The vorticity at which a superconducting disc nucleates in a non-uniform field

The linearized Ginzburg–Landau operator H = (−i∇ − A)² acts on the continuum disc r < 1, with ∂ψ/∂r = −½ψ at r = 1. The field is B = 4 − 4r², plus a line of 0.5 flux quanta at the centre, where ψ vanishes, so A_φ = 0.5/r + 2r − r³. Which angular factor e^(imφ) has the lowest level E, and what is E?

Bounds are rounded outwards (lower ones down, upper ones up). Gaps come from the printed numbers.

The enclosed flux is Φ = 0.5 + 2r² − r⁴ quanta, and sector m has the potential (m − Φ)²/r². Since 0.5 ≤ Φ ≤ 1.5, any m < 0 or m > 2 has a higher potential everywhere than the nearer of those two, and can't be lowest. Put x = r² and write the radial function as r^|m − 0.5| f(x). For f > 0 obeying the boundary conditions, a sector's lowest level lies within the range of Hf/f (Barta). When its numerator and denominator are expanded in x^j(1 − x)^(n − j), with n the larger degree, Hf/f is a weighted mean of the ratios of their coefficients. Numerical solutions suggest separating the sectors at 3.5.

m = 1: Hf = −4x f″ − 6f′ − (2 − 5x + 4x² − x³)f, with f′(1) = −½f(1).
  f = 3 − x, f′ = −1,
  Hf/f = (17x − 17x² + 7x³ − x⁴)/(3 − x).
The ratios are 0/3 ≈ 0.00, 17/11 ≈ 1.55, 34/15 ≈ 2.27, 24/9 ≈ 2.67, 6/2 ≈ 3.00, all below 3.5.

m = 0: Hf = −4x f″ − 6f′ + (2 + 3x − 4x² + x³)f, with f′(1) = −½f(1).
  f = 3 − x, f′ = −1,
  Hf/f = (12 + 7x − 15x² + 7x³ − x⁴)/(3 − x).
The ratios are 12/3 ≈ 4.00, 55/11 ≈ 5.00, 78/15 ≈ 5.20, 46/9 ≈ 5.11, 10/2 ≈ 5.00, all above 3.5.

m = 2: Hf = −4x f″ − 10f′ − (6 − 7x + 4x² − x³)f, with f′(1) = −f(1).
  f = 8 − 8x + 4x² − x³, f′ = −8 + 8x − 3x²,
  Hf/f = (32 − 8x − 58x² + 74x³ − 31x⁴ + 8x⁵ − x⁶)/(8 − 8x + 4x² − x³).
The ratios are 32/8 ≈ 4.00, 184/40 ≈ 4.60, 382/84 ≈ 4.55, 402/95 ≈ 4.23, 243/61 ≈ 3.98, 88/21 ≈ 4.19, 16/3 ≈ 5.33, all above 3.5.

So the ground state has m = 1. Polynomials fitted to flatten Hf/f about the numerical energies, checked exactly, for it and for m = 2, which lies about 2.47 higher:
degree | E ≥ | E ≤ | m = 2 level ≥ | ≤ | E's gap/splitting | seconds
3 | 1.85 | 2.06 | 4.18 | 4.67 | 0.085 | 0.01
4 | 1.953 | 1.979 | 4.406 | 4.473 | 0.011 | 0.02
6 | 1.96636 | 1.96668 | 4.44027 | 4.44102 | 1.3e-4 | 0.02
8 | 1.9665222 | 1.9665245 | 4.4406430 | 4.4406486 | 9.3e-7 | 0.03

The candidate sectors' lowest levels are about 4.907 (m = 0), 1.967 (m = 1) and 4.441 (m = 2).

The lowest sector as B is scaled, with the flux line fixed:
factor | m | lower | upper
0.3 | 1 | 2.1155 | 2.1156
0.55 | 1 | 1.9551 | 1.9552
0.85 | 1 | 1.9202 | 1.9203
1 | 1 | 1.9665 | 1.9666
1.1 | 1 | 2.0207 | 2.0208
So E is lower at factor 0.55 than at 0.3, although the field is stronger.